Casimir bounds for Ni₆ as a singly bridged pair of triangles

All 6 sites are Ni²⁺ (s = 1). H = Σ J Sᵢ·Sⱼ over 7 bonds (model values, cm⁻¹):
J = 12 on 1–2, 1–3, 2–3, 4–5, 4–6, 5–6
J = 8 on 3–4
Bound E₀, the lowest of its 729 energies, by splitting H into solvable pieces.

Bounds are rounded outwards (lower ones down, upper ones up). Gaps, the slack and its shares come from the printed numbers.

If H is a sum of pieces, E₀ is at least the sum of their lowest eigenvalues. S(A) sums the spins on the sites A, so S(A)² = Σ s(s+1) + 2Σ Sᵢ·Sⱼ. Two such spins of sizes a and b, coupled to c (written a ⊗ b → c), have S(A)·S(B) = [c(c+1) − a(a+1) − b(b+1)]/2. Images are under the 8 symmetries generated by (5 6), (1 2) and (1 5)(2 6)(3 4).

Minimizing each bond, E₀ ≥ −6×12×1×(1 + 1) − 8×1×(1 + 1) = −160. That would need S₃·S(1,2,4) = −3×2 = −6, below its minimum −4.

A star is a site with some of its neighbours. A linear program shares the couplings among stars:
  4 S₃·S(1,2,4) ≥ −4×1×(3 + 1) = −16; likewise S₄·S(3,5,6)
  6 S₁·S(2,3) ≥ −6×1×(2 + 1) = −18; likewise S₂·S(1,3), S₅·S(4,6) and S₆·S(4,5)
  2 S₃·S(1,2) ≥ −2×1×(2 + 1) = −6; likewise S₄·S(5,6)
Pairs in several pieces get their full J: 2×6 = 12 on 1–2; 6 + 4 + 2 = 12 on 1–3; 2×4 = 8 on 3–4 (and pairs equivalent by symmetry). So E₀ ≥ −2×16 − 4×18 − 2×6 = −116. No weights do better: ⟨Sᵢ·Sⱼ⟩ = −1.5 on 1–2, 1–3, 2–3, 4–5, 4–6, 5–6; −1 on 3–4 obeys all such inequalities at this energy. But it makes S(1,2,3)² = 6 + 2×(−3×1.5) = −3, below its minimum 0.

Adding triangles:
  6 S(1,2,3)² ≥ 0; likewise S(4,5,6)²
  8 S₃·S₄ ≥ −8×1×(1 + 1) = −16
Subtract the squares' s(s+1) terms, 36×2 = 72. So E₀ ≥ −16 − 72 = −88.

S(A)², S(B)² and S(A)·S(B) commute, so mixed pieces are solvable too, bonded or not:
  4 S₃·S(1,2,4) + S(1,2,4)² is least at 1 ⊗ 2 → 1: 4×(−3) + 6 = −6 [2 images]
  4 S(1,2,3)² ≥ 0; likewise S(4,5,6)²
  −2 S₃·S(5,6) + S(5,6)² is least at 1 ⊗ 1 → 2: −2×1 + 2 = 0 [2 images]
Pairs in several pieces get their full J: 8 + 2×2 = 12 on 1–2; 8 + 4 = 12 on 1–3; 2 − 2 = 0 on 1–4; 2×4 = 8 on 3–4 (and pairs equivalent by symmetry). Subtract the squares' s(s+1) terms, 34×2 = 68. So E₀ ≥ −2×6 − 68 = −80.

Any state's mean energy bounds E₀ from above. A collinear state with 2, 4 down frustrates 1–3, 5–6 and gives −4×12 − 8 + 2×12 = −32. In a coupled state Sᵢ acts as gᵢS(A) (projection theorem), with g = 1 at first. Joining A to B adds the energy K times the product S(A)·S(B), where K = Σ J gᵢgⱼ over the bonds between them:
  S₂ with S₃, 1 ⊗ 1 → 1: product (2 − 2 − 2)/2 = −1, K = 12, energy −12; g scales by 1/2 and 1/2.
  S₄ with S₆, 1 ⊗ 1 → 1: product (2 − 2 − 2)/2 = −1, K = 12, energy −12; g scales by 1/2 and 1/2.
  S(4,6) with S₅, 1 ⊗ 1 → 0: product (0 − 2 − 2)/2 = −2, K = 2×12×(1/2) = 12, energy −24.
  S₁ with S(2,3), 1 ⊗ 1 → 0: product (0 − 2 − 2)/2 = −2, K = 2×12×(1/2) = 12, energy −24.
So E₀ ≤ −2×12 − 2×24 = −72, with S = 0.

method | certified E₀ | relative gap to −75.670
7 bonds | ≥ −160.000 | 111%
+ 12 stars | ≥ −116.000 | 53%
+ 2 triangles | ≥ −88.000 | 16%
6 pieces as above | ≥ −80.000 | 5.7%
SDP, ⟨O†O⟩ ≥ 0 for O linear in the spins (5 moments, <0.1 s) | ≥ −88.001 | 16%
SDP, O quadratic (33 moments, <0.1 s) | ≥ −76.470 | 1.1%
collinear | ≤ −32.000 | 58%
coupled | ≤ −72.000 | 4.9%
diagonalization (blocks ≤ 40, <0.1 s) | −75.671 to −75.670 | 0

Uncertified ⟨Sᵢ·Sⱼ⟩, averaged over images, in the ground state (coupled state in brackets): −1.000 (−1.000) on 1–2, −0.931 (−1.000) on 1–3, −0.875 (0.000) on 3–4. The last split's slack, −75.67 + 80 = 4.33, divides among its pieces by how far their means in that state (from unrounded correlations) exceed their minima:
piece | mean | minimum | share with images
4 S(1,2,3)² | 1.11 | 0 | 51%
4 S₃·S(1,2,4) + S(1,2,4)² | −5.47 | −6 | 24%
−2 S₃·S(5,6) + S(5,6)² | 0.53 | 0 | 24%
Rounding makes the shares total 99%.

Diagonalization finds S = 0 for the ground state. It puts other total spins, led by 1, above −68.328, so at least 7.342 cm⁻¹ higher.